Choosing moments to bound the energy of an 11-site piece of the triangular lattice in the Hubbard model

The sites, with one orbital each, lie on a triangular grid:

   1   2
 3   4       5
   6   7   8   9
    10      11

The 17 nearest-neighbour bonds are 1–2, 3–4, 6–7–8–9, 1–3, 1–4, 2–4, 3–6, 4–6, 4–7, 5–8, 5–9, 6–10, 7–10, 8–11 and 9–11. The Hamiltonian is H = −t Σ hᵢⱼ + U Σ nᵢ↑nᵢ↓, where hᵢⱼ = Σσ (c†ᵢσ cⱼσ + h.c.) hops along a bond. Here t = −1 and U = 6, so energies are in units of |t|.

E₀ is the lowest energy of this finite lattice model with 10 electrons. Which of 11 families of constraints raise a lower bound on it most cheaply?

Bounds are rounded outwards (lower ones down, upper ones up). Unless stated otherwise, gaps and percentages come from the printed numbers.

The one-electron levels are −2.139, −1.778, −1.552, −1.278, −0.762, −0.405, 0, 0.239, 1.582, 2.628 and 3.466, so 10 free electrons close a shell below a gap of 0.357, at a total of −15.02. With the interaction, the best determinant found, which breaks spin symmetry with |n↑ − n↓| up to 0.90, gives E₀ ≤ −5.71685, and a Lanczos vector of spin 0 over 213,444 determinants gives E₀ ≤ −6.96681. Their difference, 1.24996, serves as the correlation energy.

A ground state makes the matrix ⟨A†B⟩ positive semidefinite for A, B in any list of operators, and has ⟨A†(Σnᵢ − 10)⟩ = 0, so the least ⟨H⟩ under these conditions is a lower bound. The first list has 1, cᵢσ, nᵢ, nᵢ↑nᵢ↓, cᵢ↑cᵢ↓, the spins Sᵢ and their adjoints. Averaging over spin rotations and the symmetry (5↔11) leaves 341 unknown moments, and the bound is −14.74838. No state has the optimal moments found. They make site 6 empty, single and double with probabilities p₀ = 0.000, p₁ = 1.000 and p₂ = 0.000, for which Cauchy–Schwarz limits √(⟨h₃₆⟩² + ⟨h₄₆⟩² + ⟨h₆₇⟩² + ⟨h₆,₁₀⟩²) to √(8p₁)(√p₀ + √p₂) = 0.00, yet they have √(1.186² + 0.462² + 0.626² + 1.148²) = 1.82.

At site 1 the equations of motion are
  [c₁↑, H] = c₂↑ + c₃↑ + c₄↑ + 6n₁↓c₁↑,
  [n₁↓c₁↑, H] = 6n₁↓c₁↑ + (n₁↓c₂↑ − S⁻₁c₂↓ + c†₂↓c₁↑c₁↓) + (n₁↓c₃↑ − S⁻₁c₃↓ + c†₃↓c₁↑c₁↓) + (n₁↓c₄↑ − S⁻₁c₄↓ + c†₄↓c₁↑c₁↓).
They suggest some of these 11 candidates, each taken together with adjoints, spin-rotated images and i ↔ j:
- Hubbard operators: nᵢ↓cᵢ↑ on the 11 sites
- bond hops: c†ᵢσ cⱼσ′ on the 17 bonds
- bond pairs: cᵢσ cⱼσ′ on the 17 bonds
- spin-dressed electrons: Sᶻᵢcⱼ↑ + S⁻ᵢcⱼ↓ on the 17 bonds
- charge-dressed electrons: nᵢcⱼ↑ on the 17 bonds
- exchange operators: Sᵢ·Sⱼ on the 17 bonds
- spin-dressed Hubbard operators: Sᶻᵢ(nⱼ↓ − ½)cⱼ↑ + S⁻ᵢ(nⱼ↑ − ½)cⱼ↓ on the 17 bonds
- distant spin dressings: Sᶻᵢcₖ↑ + S⁻ᵢcₖ↓ on the 15 pairs i, k two bonds apart
- distant pair dressings: c†ₖ↓cᵢ↑cᵢ↓ on the 15 pairs i, k two bonds apart
- two-site density matrices: ρ ⪰ 0 on the 17 bonds
- three-site density matrices: ρ ⪰ 0 on the 27 connected triples

Each round tries every candidate left. The table gives the share of the remaining gap that it closes, and in brackets the moments that it adds. Of those that close at least 2% and a third of the round's largest share, the best per added moment is kept. A row ends when its family is kept, and too large means over 3500 moments. We stop after five rounds. Figures for sets whose bounds aren't printed use unrounded values.

candidate | round 1 | round 2 | round 3 | round 4 | round 5
Hubbard operators | 68% (137) | 64% (92)
bond hops | 68% (746) | 57% (716) | 10% (716) | 3% (625) | 4% (625)
bond pairs | 34% (368) | 32% (338) | <0.1% (338) | 0% (301) | 0% (301)
spin-dressed electrons | 0% (684) | 20% (639) | 50% (847)
charge-dressed electrons | 40% (664) | 18% (619) | 5% (827) | 15% (1377) | too large
exchange operators | 0% (334) | 3% (334) | 1% (334) | 0.2% (316) | 0.3% (279)
spin-dressed Hubbard operators | 0% (756) | 4% (711) | 11% (847) | 31% (1343)
distant spin dressings | 0% (575) | 10% (575) | 19% (738) | 23% (1302) | too large
distant pair dressings | 9% (533) | 4% (533) | 1% (725) | 4% (1294) | too large
two-site density matrices | 29% (45)
three-site density matrices | 69% (1734) | 56% (1689) | 34% (1648) | 26% (1357) | too large

round | added | moments | largest block | seconds for the kept set | E₀ ≥ | gap/correlation energy
1 | two-site density matrices | 386 | 20 | 0.2 | −12.52263 | 444%
2 | Hubbard operators | 478 | 20 | 0.3 | −8.99200 | 162%
3 | spin-dressed electrons | 1325 | 50 | 1.4 | −7.97505 | 81%
4 | spin-dressed Hubbard operators | 2668 | 80 | 7.8 | −7.66739 | 56%
5 | bond hops | 3293 | 80 | 12 | −7.64286 | 54%

The spin-dressed electrons work together with the two-site density matrices: they raise the bound by under 0.001 in round 1, but by 1.117 in round 2. Once the Hubbard operators are in, the gain from bond hops falls from 3.173 to 0.203. Leaving one family out of the final set multiplies its gap by 1.05 (two-site density matrices), 2.6 (Hubbard operators), 2.5 (spin-dressed electrons), 1.44 (spin-dressed Hubbard operators) and 1.04 (bond hops).

Here are some uncertified moments of the optima found, beside the symmetry-averaged trial state's. Some spin correlations are left out.

moment | round 1 | round 2 | round 5 | trial state
⟨n₁⟩ | 0.921 | 0.911 | 0.912 | 0.866
⟨n₂⟩ | 0.879 | 0.937 | 0.926 | 0.883
⟨n₃⟩ | 0.937 | 0.885 | 0.890 | 0.789
⟨n₄⟩ | 0.933 | 0.891 | 0.898 | 0.856
⟨n₅⟩ | 0.856 | 0.952 | 0.930 | 1.014
⟨n₁↑n₁↓⟩ | 0.031 | 0.043 | 0.045 | 0.041
⟨n₂↑n₂↓⟩ | 0.025 | 0.036 | 0.039 | 0.028
⟨n₃↑n₃↓⟩ | 0.025 | 0.043 | 0.048 | 0.030
⟨n₄↑n₄↓⟩ | 0.026 | 0.053 | 0.066 | 0.062
⟨n₅↑n₅↓⟩ | 0.016 | 0.040 | 0.039 | 0.055
⟨h₁₂⟩ | −0.959 | −0.805 | −0.690 | −0.721
⟨h₁₃⟩ | −0.991 | −0.830 | −0.779 | −0.633
⟨h₁₄⟩ | −0.643 | −0.487 | −0.402 | −0.482
⟨h₂₄⟩ | −0.853 | −0.757 | −0.742 | −0.601
⟨h₃₄⟩ | −0.658 | −0.493 | −0.450 | −0.530
⟨S₁·S₂⟩ | – | – | −0.239 | −0.261
⟨S₁·S₃⟩ | – | – | −0.242 | −0.064
⟨S₁·S₄⟩ | – | – | 0.025 | 0.022
⟨S₂·S₄⟩ | – | – | −0.242 | −0.174

The mean occupations per one-electron orbital, each rounded on its own, are:

level | round 1 | round 2 | round 5 | trial state
−2.139 | 1.984 | 1.792 | 1.750 | 1.678
−1.778 | 1.983 | 1.731 | 1.682 | 1.595
−1.552 | 1.936 | 1.696 | 1.631 | 1.614
−1.278 | 1.964 | 1.535 | 1.482 | 1.354
−0.762 | 1.152 | 1.018 | 0.967 | 1.053
−0.405 | 0.592 | 0.787 | 0.786 | 0.691
0.000 | 0.280 | 0.742 | 0.749 | 1.000
0.239 | 0.032 | 0.438 | 0.423 | 0.347
1.582 | 0.030 | 0.131 | 0.227 | 0.261
2.628 | 0.022 | 0.087 | 0.171 | 0.271
3.466 | 0.024 | 0.041 | 0.133 | 0.134

With the multipliers checked in interval arithmetic, the families kept give −7.64286 ≤ E₀ ≤ −6.96681. For other values of U, here is the bracket with the first list and Hubbard operators, and the share of it that one more family closes. Families that would need 1800 moments or more in the original model are left out.

U | −8 | −2 | 1 | 2 | 4 | 8 | 16
E₀ ≤ | −44.730 | −20.737 | −12.759 | −10.895 | −8.305 | −6.133 | −4.692
E₀ ≥ | −46.268 | −21.298 | −13.072 | −11.807 | −10.313 | −8.838 | −7.693
bond hops | 12% | 11% | 17% | 16% | 16% | 16% | 7%
bond pairs | 0% | 0% | 0% | 0% | 0% | 0% | 0%
spin-dressed electrons | 17% | 36% | 66% | 58% | 54% | 61% | 65%
charge-dressed electrons | 57% | 42% | 25% | 15% | 13% | 21% | 36%
exchange operators | 0% | 0% | 0% | 0% | 0% | 0% | 0%
spin-dressed Hubbard operators | 16% | 17% | 15% | 8% | 11% | 22% | 35%
distant spin dressings | 4% | 14% | 30% | 24% | 21% | 19% | 21%
distant pair dressings | 3% | 9% | 8% | 4% | 3% | 2% | 2%
two-site density matrices | 6% | 5% | 1% | 2% | 9% | 26% | 48%